Bounds along a uniform stretch of two electrons on two charges 5/4

Two electrons move in the continuum around fixed point charges: X(1) and X(2) are a distance R apart. In atomic units Ĥ = h₁ + h₂ + 1/r₁₂ + 1.5625/R, with h = −∇²/2 − (5/4)/r_X(1) − (5/4)/r_X(2), and the last term of Ĥ is the Coulomb energy among the centres. The point group is D∞h, of whose rotations about the z axis only multiples of 45° are used to sort the states. Enclose the lowest singlet and triplet at R = 0.8, 1.5 and 3, and the two-electron levels between those sizes.

Bounds are rounded outwards (lower ones down, upper ones up), with a²L rounded down and the tangents' coefficients up. Gaps come from the printed numbers.

Certified lower bounds on the lowest few levels of h are:

R | 1σg | 1σu | 1πu | 2σg
0.8 | −2.2685 | −0.8826 | −0.7409 | −0.6609
1.5 | −1.7737 | −1.0288 | −0.6789 | −0.5739
3 | −1.2814 | −1.0926 | −0.5612 | −0.4615

The electrons' repulsion is positive, so filling those levels gives a lower bound, called bare. Bazley's bound restores part of the repulsion, by the Cauchy–Schwarz inequality 1/r₁₂ ≥ (Q r₁₂ Q)⁻¹ on a set Q of orbital pairs. Correlated Gaussians give the upper bound. If that lies below Bazley's bound ρ on the next level of the same symmetry (or a later one, if several are treated together), their residual, weighted by the inverse kinetic energy, gives a third lower bound (Temple and Lehmann). The lowest singlet has no node and so is totally symmetric, while for other spins the lower bounds are taken over every symmetry and Gaussians are tried in the likeliest. The leading configurations' weights are uncertified. These first tables omit the Coulomb energy among the centres, and give in brackets the gap to the upper bound as a share of the trial function's mean electron repulsion W.

R | lowest singlet found | W | bare | Bazley | ρ | best enclosure
0.8 | ¹Σg⁺ (1σg)² 95% | 0.893 | −4.5370 | −3.5722 (4.0%) | −2.546 | [−3.53658910, −3.53658701] (0.00023%)
1.5 | ¹Σg⁺ (1σg)² 94% | 0.669 | −3.5474 | −2.8217 (4.6%) | −2.025 | [−2.79110751, −2.79110478] (0.00041%)
3 | ¹Σg⁺ (1σg)² 81%, (1σu)² 16% | 0.374 | −2.5628 | −2.1142 (2.2%) | −1.659 | [−2.10612455, −2.10612016] (0.0012%)

R | lowest triplet found | W | bare | Bazley | ρ | best enclosure
0.8 | ³Σu⁺ 1σg 1σu 89%, 1σg 2σu 9% | 0.446 | −3.1511 | −2.6448 (0.80%) | −2.431 | [−2.6412484, −2.6412342] (0.0032%)
1.5 | ³Σu⁺ 1σg 1σu 96% | 0.453 | −2.8025 | −2.3264 (1.6%) | −1.945 | [−2.31931935, −2.31930994] (0.0021%)
3 | ³Σu⁺ 1σg 1σu 98% | 0.318 | −2.3740 | −2.0469 (1.2%) | −1.466 | [−2.04305650, −2.04305491] (0.00050%)

R | triplet − singlet with Bazley's bounds | with the best
0.8 | [0.89178701, 0.9309658] | [0.89533861, 0.89535490]
1.5 | [0.46470478, 0.50239006] | [0.47178543, 0.47179757]
3 | [0.05922016, 0.07114509] | [0.06306366, 0.06306964]

Scaling lengths by R turns R²Ĥ into a kinetic energy plus R times a fixed potential, so for the total energy R²E is concave. At each size a, adding the centres' unrounded energy gives totals L ≤ E ≤ U. Chords of a²L bound R²E from below, and the trial function, of kinetic energy T, gives the tangent a²T + a(U − T)R from above. U is raised by 0.0001, which covers the rounding of T for R ≥ a/2.

a | singlet [L, U] | T | a²L | tangent | halfway to the next size
0.8 | [−1.5835, −1.5833] | 2.3992 | −1.0135 | 1.5355 − 3.1860R | E(1.15) ∈ [−1.88, −1.63]
1.5 | [−1.7495, −1.7493] | 1.6187 | −3.9364 | 3.6421 − 5.0520R | E(2.25) ∈ [−1.80, −1.52]
3 | [−1.5853, −1.5851] | 1.4025 | −14.2677 | 12.6225 − 8.9628R | —

a | triplet [L, U] | T | a²L | tangent | halfway to the next size
0.8 | [−0.6882, −0.6880] | 2.0508 | −0.4405 | 1.3126 − 2.1910R | E(1.15) ∈ [−1.26, −0.91]
1.5 | [−1.2777, −1.2775] | 1.8980 | −2.8749 | 4.2705 − 4.7632R | E(2.25) ∈ [−1.64, −1.29]
3 | [−1.5223, −1.5221] | 1.6497 | −13.7007 | 14.8473 − 9.5154R | —